Counting the levels of a sum of two powers

In the continuum in three dimensions, H = −∇² + V(r) (ħ = 1, mass ½), with V(r) = r − 4/r^(3/2). For E = 6.5, 5 and 3.5, limit the number N(ℓ) of levels below E with angular momentum ℓ, and the total Σ(2ℓ + 1)N(ℓ).

Limits and their constants are rounded outwards to the digits shown (lower ones down, upper ones up), before being turned into whole counts. The tables' limits and the percentages come from the printed numbers.

In t = ln r, N(ℓ) counts the levels of −d²/dt² − q below −λ², where λ = ℓ + ½ and q = r²(E − V). At E = 6.5, q = 4√r + 6.5r² − r³, which peaks at r ≈ 4.4 and vanishes at 6.73. As q ≤ 49.05 ≤ 7.5², only ℓ ≤ 6 can count (Hardy). Each nodal interval needs its own share of ∫q₊^p dt, where q₊ = max(q, 0) (Bargmann for p = 1, otherwise Glaser–Martin–Grosse–Thirring):
∫q₊ dt ≈ 66.349, times 1/2, gives N ≤ 33.18/λ
∫q₊² dt ≈ 2002.4, times 3/16, gives N ≤ 375.5/λ³
∫q₊⁴ dt ≈ 3251800, times 945/8192, gives N ≤ 375200/λ⁷
∫√q₊ dt ≈ 18.688, times 2/π, gives N ≤ 11.90, as V is monotonic (Calogero–Cohn)
Solvable wells in t, with y ∝ r^b, give both limits. Morse's c + A(2y − y²) has ⌈(√A − √(λ² − c))/|b| − ½⌉ levels. A negative count means none. Interval arithmetic proves:
(a) Aimed at ℓ = 0, y = (r/4.4)² allows q ≥ 49(2y − y²), so N ≥ ⌈3.000 − λ/2⌉.
(b) Aimed at ℓ = 4, y = (r/4.4)^(3/2) allows q ≤ 1.12 + 48(2y − y²), so N ≤ ⌈4.119 − 2√(λ² − 1.12)/3⌉ for λ² > 1.12.
(c) Aimed at ℓ = 0, y = r/4.4 allows q ≤ 0.19 + 49(2y − y²), so N ≤ ⌈6.500 − √(λ² − 0.19)⌉.
The table has the three integral limits that depend on λ, which are to be rounded down, and the lettered ones, which are to be rounded up. Then come the range that all the limits prove, Calogero and Cohn's included, and the true N from a validated node count.
ℓ | p=1 | p=2 | p=4 | (a) | (b) | (c) | proved | N
0 | 66.4 | 3010 | 48100000 | 2.75 | none | 6.26 | 3–7 | 5
1 | 22.2 | 112 | 22000 | 2.25 | 3.42 | 5.07 | 3–4 | 4
2 | 13.3 | 24.1 | 615 | 1.75 | 2.61 | 4.04 | 2–3 | 3
3 | 9.48 | 8.76 | 58.4 | 1.25 | 1.90 | 3.03 | 2 | 2
4 | 7.38 | 4.13 | 10.1 | 0.75 | 1.21 | 2.03 | 1–2 | 2
5 | 6.04 | 2.26 | 2.47 | 0.25 | 0.53 | 1.02 | 1 | 1
6 | 5.11 | 1.37 | 0.77 | −0.25 | −0.15 | 0.02 | 0 | 0
The total, 75, is bracketed by 3 + 9 + 10 + 14 + 9 + 11 = 56 and 7 + 12 + 15 + 14 + 18 + 11 = 77. For ℓ ≤ 6, Bargmann alone allows 454, and all the integrals 213. Numerically, as λ rises from ½, N drops at λ ≈ 0.82, 1.69, 3.02, 4.57 and 6.19. These have Σλ ≈ 16.29 and Σλ³ ≈ 365.5, which are 49% and 97% of their Lieb–Thirring limits, 33.18 and 375.5.

At E = 5, q = 4√r + 5r² − r³, which peaks at r ≈ 3.4 and vanishes at 5.33. As q ≤ 25.88 ≤ 5.5², only ℓ ≤ 4 can count. The integrals are about 39.019, 597.78, 265590 and 15.367, so N ≤ 19.51/λ, 112.1/λ³, 30640/λ⁷ and 9.79.
(a) Aimed at ℓ = 3, y = (r/3.3)^(3/2) allows q ≥ −10.44 + 36(2y − y²), so N ≥ ⌈3.500 − 2√(λ² + 10.44)/3⌉.
(b) Aimed at ℓ = 0, y = (r/2.6)^(3/2) allows q ≥ 18(2y − y²), so N ≥ ⌈2.328 − 2λ/3⌉.
(c) Aimed at ℓ = 3, y = (r/3.4)^(3/2) allows q ≤ 1.94 + 24(2y − y²), so N ≤ ⌈2.766 − 2√(λ² − 1.94)/3⌉ for λ² > 1.94.
(d) Aimed at ℓ = 0, y = r/2.9 allows q ≤ 0.21 + 28(2y − y²), so N ≤ ⌈4.792 − √(λ² − 0.21)⌉.
ℓ | p=1 | p=2 | p=4 | (a) | (b) | (c) | (d) | proved | N
0 | 39.1 | 897 | 3930000 | 1.32 | 1.99 | none | 4.60 | 2–5 | 4
1 | 13.1 | 33.3 | 1800 | 1.12 | 1.32 | 2.40 | 3.37 | 2–3 | 3
2 | 7.81 | 7.18 | 50.3 | 0.77 | 0.66 | 1.39 | 2.34 | 1–2 | 2
3 | 5.58 | 2.62 | 4.77 | 0.32 | −0.01 | 0.63 | 1.33 | 1 | 1
4 | 4.34 | 1.24 | 0.82 | −0.20 | −0.68 | −0.08 | 0.32 | 0 | 0
The total, 30, is bracketed by 2 + 6 + 5 + 7 = 20 and 5 + 9 + 10 + 7 = 31.

At E = 3.5, q = 4√r + 3.5r² − r³, which peaks at r ≈ 2.5 and vanishes at 4.00. As q ≤ 12.58 ≤ 4.5², only ℓ ≤ 3 can count. The integrals are about 22.667, 162.90, 16567 and 12.608, so N ≤ 11.34/λ, 30.55/λ³, 1912/λ⁷ and 8.03.
(a) Aimed at ℓ = 2, y = (r/2.4)^(3/2) allows q ≥ −1.58 + 14(2y − y²), so N ≥ ⌈1.994 − 2√(λ² + 1.58)/3⌉.
(b) Aimed at ℓ = 0, y = (r/2.2)^(3/2) allows q ≥ 11(2y − y²), so N ≥ ⌈1.711 − 2λ/3⌉.
(c) Aimed at ℓ = 2, y = (r/2.5)^(3/2) allows q ≤ 1.71 + 11(2y − y²), so N ≤ ⌈1.712 − 2√(λ² − 1.71)/3⌉ for λ² > 1.71.
(d) Aimed at ℓ = 0, y = r/2 allows q ≤ 0.23 + 18(2y − y²), so N ≤ ⌈3.743 − √(λ² − 0.23)⌉.
ℓ | p=1 | p=2 | p=4 | (a) | (b) | (c) | (d) | proved | N
0 | 22.7 | 245 | 245000 | 1.09 | 1.37 | none | 3.61 | 2–4 | 3
1 | 7.56 | 9.06 | 112 | 0.68 | 0.71 | 1.23 | 2.33 | 1–2 | 2
2 | 4.54 | 1.96 | 3.14 | 0.12 | 0.04 | 0.30 | 1.29 | 1 | 1
3 | 3.24 | 0.72 | 0.30 | −0.49 | −0.63 | −0.45 | 0.28 | 0 | 0
The total, 14, is bracketed by 2 + 3 + 5 = 10 and 4 + 6 + 5 = 15.